Two-sided bounds for a Dirac particle in the soft-core Coulomb potential

In the continuum in three dimensions (ħ = c = 1, unit mass), the radial Dirac equations are G′ + κG/r = (1 + E − V)F and F′ − κF/r = (1 − E + V)G, with V = −0.4/√(r² + 1). Bound the lowest level above −1 for κ = −3 (3d5/2), κ = 2 (3d3/2) and κ = −4 (4f7/2). Errors are relative to the binding energy 1 − E.

Bounds are rounded outwards (lower ones down, upper ones up). Errors come from the printed numbers.

Eliminating F shows that Q = ∫[(G′ + κG/r)²/(1 + E − V) + (1 − E + V)G²] dr vanishes on an eigenfunction. Its denominator is positive for E > −1, as V ≤ 0. Completing the square with any guess y(r) for −F/G gives Q ≥ ∫(1 + y²)(L − E)G² dr, where L = V + (1 − y² + y′ − 2κy/r)/(1 + y²). So E ≥ inf L. Since Q falls as E rises, any G with Q < 0 at a trial energy under 1 puts a level below it (Talman's minimax). Averages are taken in G². From a simple start, and with coefficients from convex optimization, each step adds the term that does best and can be rounded and proved in interval arithmetic, with near ties going to the shorter formula. A few of the others, picked by rank, are compared with it, using unrounded and uncertified optima. The tables give L at a few radii, the lower bound's error, and the time to round and prove it. Errors are measured from the middle of a validated node count's interval.

Take κ = −3 (3d5/2). As V ≥ −0.4/r, E ≥ √(1 − (0.4/3)²) ≥ 0.991071 (0.36%).
1. With y = 0.0668, L = V + (0.99553776 + 0.4008/r)/1.00446224 ≥ 0.991088, tightest at r ≈ 25.
2. Adding r/√(100 + r²) removes 86% of the error. That gain would be 86% as large with e^(−0.1r) and 29% with r/(20 + r). With y = 0.065 + 0.00181r/√(100 + r²), y′ + 6y/r = 0.39/r + 0.00362(350 + 3r²)/(100 + r²)^(3/2) and L ≥ 0.9911011, tightest at r ≈ 14 and 30.
3. Adding e^(−0.5r) removes 72% of the error. That gain would be 92% as large with r e^(−0.5r) and 1.4% with 1/(2 + r). With y = 0.06475 + 0.0020597r/√(100 + r²) − 0.0134e^(−0.5r), y′ + 6y/r = 0.3885/r + 0.0041194(350 + 3r²)/(100 + r²)^(3/2) + 0.0067(r − 12)e^(−0.5r)/r and L ≥ 0.99110268, tightest at r ≈ 15 and 36.
A node count gives 0.991103301 < E < 0.991103302.
step | L(9) | L(16) | L(25) | L(36) | L(50) | error | time
1 | 0.991278 | 0.991103 | 0.991089 | 0.991092 | 0.991097 | 0.17% | 30 ms
2 | 0.9911198 | 0.9911014 | 0.9911013 | 0.9911013 | 0.9911022 | 0.025% | 0.1 s
3 | 0.99111235 | 0.99110276 | 0.99110308 | 0.99110271 | 0.99110314 | 0.0070% | 0.3 s
G = r³ e^(−0.13r) has ⟨V⟩ ≈ −0.017304271 and ⟨0.13²/(1.9911105 − V)⟩ ≈ 0.008414719, whose sum is below −0.0088895, so E ≤ 0.9911105 (0.081%). G = r^2.96 e^(−0.132r) has ⟨V⟩ ≈ −0.0178058856 and ⟨(0.04/r + 0.132)²/(1.99110352 − V)⟩ ≈ 0.0089093987, whose sum is below −0.00889648, so E ≤ 0.99110352 (0.0025%). The Schrödinger equation gives about 0.9911421, rest mass included, which these bounds exclude even without the node count.

Take κ = 2 (3d3/2).
1. With y = −2.09/r + 0.054, y′ − 4y/r = 10.45/r² − 0.216/r and L ≥ 0.99021, tightest at r ≈ 21.
2. Adding r/(1 + r) removes 99% of the error. That gain would be 99% as large with r/(4 + r²). With y = −1.852/r − 0.5908 + 0.65796r/(1 + r), y′ − 4y/r = 9.26/r² + 2.3632/r − 0.65796(3 + 4r)/(1 + r)² and L ≥ 0.9910195, tightest at r ≈ 19 and ∞.
3. Adding r/(2 + r) removes 98% of the error. That gain would be 97% as large with 1/(10 + r). With y = −1.732/r − 0.80807 + 0.97502r/(1 + r) − 0.0998104r/(2 + r), y′ − 4y/r = 8.66/r² + 3.23228/r − 0.97502(3 + 4r)/(1 + r)² + 0.1996208(3 + 2r)/(2 + r)² and L ≥ 0.991025004, tightest at r = ∞.
A node count gives 0.9910250926 < E < 0.9910250928.
step | L(8) | L(16) | L(25) | L(36) | L(50) | error | time
1 | 0.99869 | 0.99054 | 0.99033 | 0.99092 | 0.99156 | 9.1% | 0.1 s
2 | 0.9911119 | 0.9910211 | 0.9910212 | 0.9910239 | 0.9910252 | 0.062% | 0.3 s
3 | 0.991025023 | 0.991025022 | 0.991025009 | 0.991025009 | 0.991025009 | 0.00099% | 0.5 s
G = r³ e^(−0.14r) has ⟨V⟩ ≈ −0.01863041 and ⟨(5/r − 0.14)²/(1.991036 − V)⟩ ≈ 0.00966554, whose sum is below −0.008964, so E ≤ 0.991036 (0.12%). G = r^2.96 e^(−0.134r) has ⟨V⟩ ≈ −0.01807468980 and ⟨(4.96/r − 0.134)²/(1.99102515 − V)⟩ ≈ 0.00909983847, whose sum is below −0.00897485, so E ≤ 0.99102515 (0.00064%).

Take κ = −4 (4f7/2). As V ≥ −0.4/r, E ≥ √(1 − (0.4/4)²) ≥ 0.9949874 (0.097%).
1. With y = 0.05008, y′ + 8y/r = 0.40064/r and L ≥ 0.9949905, tightest at r ≈ 41.
2. Adding r/√(100 + r²) removes 94% of the error. That gain would be 81% as large with r e^(−0.1r). With y = 0.049 + 0.0010895r/√(100 + r²), y′ + 8y/r = 0.392/r + 0.004358(225 + 2r²)/(100 + r²)^(3/2) and L ≥ 0.994992163, tightest at r ≈ 44.
A node count gives 0.9949922630 < E < 0.9949922631.
step | L(20) | L(30) | L(43) | L(60) | L(90) | error | time
1 | 0.9950034 | 0.9949919 | 0.9949906 | 0.9949914 | 0.9949928 | 0.035% | 30 ms
2 | 0.994992212 | 0.994992260 | 0.994992163 | 0.994992263 | 0.994992616 | 0.0020% | 0.1 s
G = r⁴ e^(−0.1r) has ⟨V⟩ ≈ −0.00999524520 and ⟨0.1²/(1.99499234 − V)⟩ ≈ 0.00498757965, whose sum is below −0.00500766, so E ≤ 0.99499234 (0.0015%). G = r^3.98 e^(−0.0999r) has ⟨V⟩ ≈ −0.010035377208 and ⟨(0.02/r + 0.0999)²/(1.99499227 − V)⟩ ≈ 0.005027643203, whose sum is below −0.00500773, so E ≤ 0.99499227 (0.00014%).

Without the node counts, the best bounds above put E(2) − E(−3) between −0.00007852 and −0.00007753, which fixes the sign of this spin–orbit splitting, and E(−4) − E(2) between 0.00396701 and 0.00396727.